Sum-rule bounds on the polarizability of H₃CCu

H₃CCu has C–Cu in that order along the threefold axis z, and one H in the yz plane. It has C–H = 1.10 Å, C–Cu = 1.90 Å and ∠HCCu = 109°. Ĥ is the Coulomb Hamiltonian of 8 electrons (30 more are frozen) in 8 orbitals: 8a₁² 5e⁴ 9a₁² of Hartree–Fock (RHF) in def2-TZVPD, and the 4 virtual combinations spanning their coupled response to an electric field along x. Its rounded integrals define a finite-basis problem, not the continuum one. Energies are in Eh, with totals counted from E(RHF) = −1678.520 Eh. The Fock levels are 8a₁ −0.490 (88% on Cu), 5e −0.469 (51% on Cu), 9a₁ −0.307 (61% on C), v₁ 0.123, v₂ 0.175, v₃ 0.298 and v₄ 0.472. Percentages are uncertified weights of orbitals on sets of like atoms and, below, of vectors in excitations i → a of the RHF determinant (only the largest are listed).

ψ is the lowest of 900 ¹A′ states (in Cs). An excited state n, at ω above it, has strength s = |⟨n|X|ψ⟩|², where X sums the electrons' coordinates. Bound α_xx = 2Σs/ω in atomic units, from the sums m_k = Σsωᵏ, which are expectation values in ψ, and a sharp floor under ω. Bounds are rounded outwards. Widths are taken from the printed bounds; other table entries, intermediate steps and diagnostics use unrounded values.

X takes ψ into 864 excited ¹A″ states, as 51% 9a₁ → v₁, 24% 5e → v₂ and 13% 5e → v₃. The lowest (93% 9a₁ → v₁) has ω ≥ Δ = 0.228. Both ψ and Δ come from an untimed diagonalization, and are then verified. The sums are m₀ = 4.70317, m₁ = 1.77111, m₂ = 0.786427 and m₃ = 0.409772. Putting every ω at Δ gives Unsöld's α_xx ≤ 2m₀/Δ = 9.4063/0.228 ≈ 41.3. The mean is a₁ = m₁/m₀ = 0.37658, so by convexity α_xx ≥ 9.4063/0.37658 ≈ 24.9. With the variance b₁² = m₂/m₀ − a₁² ≈ 0.02540, the worst case is a 2×2 matrix with elements a₁, b₁ and a* that has one level at Δ. That needs a* = 0.228 + 0.02540/(0.37658 − 0.228) ≈ 0.3990, so α_xx ≤ 9.4063/(0.37658 − 0.02540/0.3990) ≈ 30.1. From m₃ the true element is a₂ ≈ 0.5745, and 9.4063/(0.37658 − 0.02540/0.5745) ≈ 28.3 is a lower bound again. In general the sums through m_2k fix k Lanczos steps, and α_xx = 2m₀/(a₁ − b₁²/(a₂ − b₂²/…)). As the derivatives of 1/ω alternate in sign, this is too low when cut off after a_k (Gauss), and too high when closed by the a* that puts a pole at Δ (Radau):
k | a_k | b_k | a* | α_xx ≥ | ≤ | width/middle
1 | 0.3766 | 0.1594 | 0.3990 | 24.9 | 30.1 | 19%
2 | 0.5745 | 0.3388 | 0.8818 | 28.3 | 29.5 | 4.2%
3 | 1.184 | 0.4654 | 0.9451 | 29.08 | 29.34 | 0.89%
4 | 1.672 | 0.8933 | 1.326 | 29.209 | 29.298 | 0.30%
5 | 1.883 | 1.013 | 2.073 | 29.260 | 29.291 | 0.11%
6 | 2.985 | 1.221 | 1.864 | 29.278 | 29.289 | 0.038%
7 | 3.164 | 1.609 | 2.222 | 29.2833 | 29.2876 | 0.015%

The 7 steps take 3 ms. At k = 2, Gauss puts the rounded strengths 3.592 at 0.288 and 1.111 at 0.663, and Radau 2.237 at 0.228, 2.398 at 0.494 and 0.068 at 1.111. The uncertified spectrum's main lines are 2.07 at 0.229 (93% 9a₁ → v₁), 1.21 at 0.394 (97% 5e → v₂) and 0.674 at 0.536 (37% 5e → v₃). Radau's pole at Δ gives 67% of its bound, and the real level 62% of α_xx. The upper side has 14% of the unrounded slack. The oscillator strengths sum to 2m₁ = 3.54, against 8 active electrons.

For comparison, coupled Hartree–Fock with all electrons and all of def2-TZVPD gives α_xx = 34.0 (uncertified). At a frequency ν < 0.228, 2/ω becomes 1/(ω − ν) + 1/(ω + ν). At k = 7, the ν² coefficient of α_xx lies in [401.5, 402.7], and α_xx(ν) in:
ν | k = 1 | k = 2 | k = 7
0.068 | [25.8, 32.4] | [29.8, 31.6] | [31.300, 31.313]
0.14 | [28.9, 44.0] | [36.1, 42.2] | [41.30, 41.42]
0.21 | [36.2, 155.0] | [57.0, 141.4] | [123.9, 133.0]

Changing C–Cu from 1.90 Å, with new orbitals:
C–Cu | Δ | m₀ | a₁ | b₁ | α_xx at k = 1 | at k = 7
2.10 Å | 0.224 | 4.604 | 0.3758 | 0.162 | [24.5, 29.8] | [29.1141, 29.1182]
2.30 Å | 0.213 | 4.809 | 0.3768 | 0.166 | [25.5, 31.7] | [31.0969, 31.1004]

So α_xx is lower at 2.10 Å than at any other value shown.